Gap of a valence-bond solid of spins 5/2, 2 and 7/2

An infinite chain repeats the sites A, B, C, of spins 5/2, 2, 7/2. H = Σhᵢ has P(9/2) on AB, 3P(7/2) + 2P(9/2) + P(11/2) on BC and 3P(3) + 3P(4) + P(5) + 3P(6) on CA, where P(J) projects two neighbours on total spin J. Bound the bulk gap Δ.

All bounds are rounded outwards (lower ones down, upper ones up). The percentage width comes from the printed bounds, as does the percentage after “at least”, which is rounded down.

The ground state Ω has n = 1, 3, 4 spin-½ singlets on AB, BC, CA, which caps J at 7/2, 5/2, 2, and is unique by the AKLT argument. With x = Sᵢ·Sᵢ₊₁:
AB: J = 1/2, 3/2, 5/2, 7/2, 9/2 has x = −7, −11/2, −3, 1/2, 5, so h = (x + 7)(2x + 11)(x + 3)(2x − 1)/18144
BC: J = 3/2, 5/2, 7/2, 9/2, 11/2 has x = −9, −13/2, −3, 3/2, 7, so h = (x + 9)(2x + 13)(382x² − 3827x + 8841)/332640
CA: J = 1, 2, 3, 4, 5, 6 has x = −45/4, −37/4, −25/4, −9/4, 11/4, 35/4

Upper bounds. The single mode ΣuᵢSᵢᶻΩ is orthogonal to Ω. Sᵢᶻ raises a bond's total spin J by at most 1, so the bond costs K|uᵢ − uᵢ₊₁|², with K the product of the top J's probability, the mean squared matrix element and the first penalty. Correlations are ⟨SᵢᶻSⱼᶻ⟩ = (Sᵢ+1)(Sⱼ+1)/3 times −n/(n+2) for each bond between.
bond | J: probability | squared element | K | −n/(n+2)
AB | 1/2: 4/25, 3/2: 7/25, 5/2: 8/25, 7/2: 6/25 | 7/2 → 9/2: 25/54 | 1/9 | −1/3
BC | 3/2: 16/25, 5/2: 9/25 | 5/2 → 7/2: 25/21 | 9/7 | −3/5
CA | 1: 5/8, 2: 3/8 | 2 → 3: 16/9 | 2 | −2/3
For uᵢ = (−1)ⁱ a cell has energy 856/63 and squared norm 512/13, so Δ ≤ 1391/4032. Multiplying uᵢ by 3, 3, −2 on A, B, C changes these to 51/7 and 129/4, so Δ ≤ 68/301. Optimizing a plane wave that alters Ω's matrix-product tensors on 1, 2 sites (27, 136 parameters, 0.09 s) gives Δ ≤ 0.225, 0.178 at a phase per cell of π. On 1 site, waves with Sᶻ = 0, 1, 2 give 0.225, 0.225, 0.886.

On three sites the penalized spins of the two bonds overlap by 6j symbols. The lowest sectors of h₁ + h₂ with several states in which both bonds can be penalized:
sites | total spin | bond spins | overlaps | least nonzero level
ABC | 2 | 9/2 × 7/2,9/2 | [[√110/42,1/21]] | 882E³ − 5292E² + 9533E − 4950 = 0, E = 0.9065
ABC | 3 | 9/2 × 7/2,9/2,11/2 | [[2√22/21,10√11/231,√77/462]] | 19404E⁴ − 135828E³ + 317445E² − 291785E + 90750 = 0, E = 0.7060
ABC | 4 | 9/2 × 7/2,9/2,11/2 | [[2√390/63,10√429/693,√165/198]] | 58212E⁴ − 407484E³ + 910319E² − 740859E + 179322 = 0, E = 0.4221
ABC | 5 | 9/2 × 7/2,9/2,11/2 | [[√910/42,5√11/33,√110/66]] | 693E⁴ − 4851E³ + 10341E² − 7076E + 858 = 0, E = 0.1531
BCA | 1 | 7/2 × 3 | [[2√21/21]] | 7E² − 42E + 51 = 0, E = (21 − 2√21)/7
BCA | 2 | 7/2,9/2 × 3,4 | [[√210/21,√66/21], [√231/42,√15/42]] | 343E⁴ − 3773E³ + 13216E² − 16401E + 4455 = 0, E = 0.3714
BCA | 3 | 7/2,9/2,11/2 × 3,4,5 | [[√7/14,11√165/210,√110/35], [5√14/28,89√330/4620,4√55/385], [√2/6,√(3/770),1/√13860]] | 0.8908
BCA | 4 | 7/2,9/2,11/2 × 3,4,5,6 | [[−11√1155/630,47√33/770,31√42/315,2√2145/495], [17√42/252,183√30/1540,29√1155/3465,√78/198], [√2730/90,3√78/110,√3003/990,√30/990]] | 1.261
CAB | 1 | 3 × 9/2 | [[√6/18]] | 18E² − 72E + 53 = 0, E = (12 − √38)/6
CAB | 2 | 3,4 × 9/2 | [[√231/42], [√15/42]] | (E − 3)(98E² − 392E + 253) = 0, E = (28 − √278)/14
CAB | 3 | 3,4,5 × 9/2 | [[√154/21], [√30/21], [√5/42]] | (E − 3)(1764E³ − 8820E² + 10135E − 3069) = 0, E = 0.4948
CAB | 4 | 3,4,5,6 × 9/2 | [[√2002/63], [√1430/77], [√455/126], [√22/198]] | (E − 3)²(15876E³ − 79380E² + 75139E − 10725) = 0, E = 0.1734
Over all sectors, listed or not, the nonzero levels are at least 0.1531 on ABC; 0.3713 on BCA; 0.1733 on CAB. As H² ≥ Σ(hᵢ + hᵢ₊₁)² − Σhᵢ², and h² is at most its largest weight times h, H² ≥ γH holds with γ, set by BC, equal to 0.1531 + 0.3713 − 3, which is not positive.

Lower bounds. Let εₘ be the least nonzero level of m consecutive terms with open ends. Terms more than 1 apart commute, so their products are ≥ 0, and ‖h‖ ≤ 3. Squaring the block and adding its translates, as Knabe did, then gives Δ ≥ (mεₘ − 3)/(m − 1), which no length below makes positive. More flexibly, a semidefinite program makes Σᵢⱼhᵢhⱼ/(m − |i − j|) − γΣhᵢ/m + Y⊗1 − 1⊗Y ≥ 0 on the block, where Y acts on the excited states of m − 1 terms, within each total spin. Over all translates Y cancels and only distant products are missing, so H² ≥ γH and Δ ≥ γ.
m | largest matrix | εₘ ≥ | its total spin and sites | unknowns in Y | γ | seconds
2 | 5 | 0.1531 | 5, ABC | 8 | fails (≈ −1.4) | 0.08
3 | 27 | 0.1497 | 3/2, CABC | 166 | fails (≈ −0.079) | 0.8
4 | 140 | 0.1848 | 9/2, ABCAB | 4401 | 0.131 | 26

What mattered at m = 4. Each version of that inequality is limited by a worst block state (uncertified), whose products at distance 0, 1, … add up to about the best γ, in units of its energy. With Y = 0 it has 3, 16, 47, 34% of its energy on successive terms, whereas Y forces equal shares, on average over where the block starts.
version | % of its energy in the leading parts of h | products by distance | γ
Y = 0 | BC(7/2): 38, CA(3): 32, AB(9/2): 16, BC(9/2): 9, the rest: 5 | 2.586, −3.186, 0.258, 0.004 | none
no products beyond distance 1 | AB(9/2): 34, BC(7/2): 26, CA(3): 25, BC(9/2): 8, the rest: 7 | 2.246, −2.592 | none
full | AB(9/2): 49, CA(3): 22, BC(7/2): 22, BC(9/2): 4, the rest: 3 | 1.972, −2.076, 0.227, 0.010 | 0.131

So 0.131 ≤ Δ ≤ 0.178, a width of 26% of the upper bound. The bound from the best explicit u above is too high by at least 26%.